Lower bounds from spin-reflection positivity for [7]dendralene in the Pariser–Parr–Pople model

The molecule is C₁₄H₁₆, with the SMILES C=CC(=C)C(=C)C(=C)C(=C)C(=C)C=C. Its 14 carbons, numbered in that order, have one π orbital each, and the 13 bonds are 1–2–3–4, 5–6, 7–8, 9–10, 11–12, 13–14, 3–5, 5–7, 7–9, 9–11 and 11–13. The Hamiltonian is H = −Σ tᵢⱼhᵢⱼ + U Σ nᵢ↑nᵢ↓ + Σ Vᵢⱼ(nᵢ − 1)(nⱼ − 1), where hᵢⱼ = Σσ (c†ᵢσ cⱼσ + h.c.) hops along a bond. The hopping tᵢⱼ is 2.2 eV on 2–3, 3–5, 5–7, 7–9, 9–11 and 11–13, and 2.6 eV on the other bonds, with U = 11.26 eV. The geometry is idealized as flat, with bonds of 1.4 Å and 120° angles; 1–2–3–5, 2–3–5–7, 3–5–7–9, 5–7–9–11, 7–9–11–13 and 9–11–13–14 are trans. The last sum has each pair of atoms once. At r Å apart, Vᵢⱼ is Ohno's form U/√(1 + (Ur/14.4)²) rounded to 0.01 eV, which at the shortest distances gives 7.59 eV at 1.40 Å, 5.25 eV at 2.425 Å and 4.68 eV at 2.80 Å.

E(M) is the lowest energy of this finite lattice model with 14 π electrons and Sᶻ = M, that is, with total spin at least M. We certify these energies and the spin gap.

Bounds are rounded outwards (lower ones down, upper ones up), unless marked ≈. Differences and percentages come from the printed numbers.

Atoms 1, 3, 6, 7, 10, 11 and 14 form one sublattice, against seven in the other, and we start from half the difference, M = 0. Exchange particles and holes for the down spins, with a sign on one sublattice. A state becomes a 3432×3432 matrix W, indexed by the occupations a of seven up electrons and b of seven down holes. H acts as L(W) = TW + WT + D∘W, where T is the spinless hopping, ∘ multiplies entries, and D(a, b) = ½Σᵢⱼ Vᵢⱼ(aᵢ − bᵢ)(aⱼ − bⱼ) with Vᵢᵢ = 11.26 eV. Moving one electron from atom 1 to 2 costs D = 11.26 − 7.59 = 3.67 eV. The matrix V has no eigenvalue below 1.67 eV, so the cross term −a·Vb is minus a Gram matrix.

Replacing a Hermitian W by |W| can't raise that term and changes no other, so some lowest state has W₀ ⪰ 0 (Lieb). If W ≻ 0 and L(W) ⪰ eW, then E(0) tr(W₀W) = tr(W₀L(W)) ≥ e tr(W₀W). This matrix form of Barta's bound needs only 3432×3432 factorizations for 11,778,624 amplitudes. The Hückel levels are ±5.333, ±4.585, ±3.575, ±2.600, ±1.891, ±1.474 and ±1.268 eV. W = 1 has L(W) = 2T, so the lowest seven give e ≈ 2×(−20.726) = −41.452 eV. The best determinant found gives −27.50027 eV and a converged Lanczos vector −29.81161 eV. Errors below are measured from the latter, as shares of the correlation energy between the two, 2.31134 eV.

The matrix exp(−βT) is a projected spin-density-wave state, and multiplying its entries by exp(−gD), a Jastrow factor, keeps it positive (β and g are in 1/eV). With tr W² = 1 and δ = 10⁻⁷ added to the diagonal, the largest e and the Rayleigh quotient bracket E(0) (a dash is below −100):

β | g = 0 | g = 0.05 | g = 0.07
0.5 | [–, −27.6] | [−33.4, −28.0] | [−30.9, −27.8]
1 | [–, −27.6] | [−65, −29.32] | [−47, −29.58]
3 | [–, −27.2] | [–, −29.15] | [–, −29.49]

The best lower bound here, at β = 0.5 and g = 0.07, errs by 47%, and the best upper bound, at β = 1 and g = 0.07, by 10%. The latter state's own lower bound is worse than that of W = 1. Lanczos vectors grown from W = 1 needn't be positive, so δ is tuned for their lower bounds.

steps | least eigenvalue of W | δ | E(0) ≥ | error | E(0) ≤ | error
8 | −0.02 | 0.03 | −31.21 | 61% | −28.036 | 77%
16 | −0.002 | 0.03 | −35.10 | 229% | −29.8097 | 0.083%

After 88 Lanczos steps, W's eigenvalues begin 0.894, 0.227, 0.174, 0.155 and 0.145, and 1020 of the 3432 are below 10⁻⁷. With δ = 10⁻¹⁰ it proves −29.81169 ≤ E(0) ≤ −29.81161 eV, in 210 s. Other sectors go the same way.

M | size of W | free electrons | E(M) ≥ | E(M) ≤ | E(M) − E(M − 1)
0 | 3432 | −41.452 | −29.8117 | −29.8116 | –
1 | 3003 | −38.916 | −27.6570 | −27.6569 | [2.1546, 2.1548]
2 | 2002 | −35.968 | −25.2548 | −25.2547 | [2.4021, 2.4023]
3 | 1001 | −32.186 | −22.4115 | −22.4114 | [2.8432, 2.8434]
4 | 364 | −26.986 | −18.7283 | −18.7282 | [3.6831, 3.6833]
5 | 91 | −19.836 | −13.6186 | −13.6185 | [5.1096, 5.1098]
6 | 14 | −10.666 | −7.1676 | −7.1675 | [6.4509, 6.4511]
7 | 1 | 0.000 | 0.0000 | 0.0000 | [7.1675, 7.1676]

So the ground state is a singlet, and the lowest state of higher spin is 2.1546 to 2.1548 eV above it, against 2.536 eV for free electrons.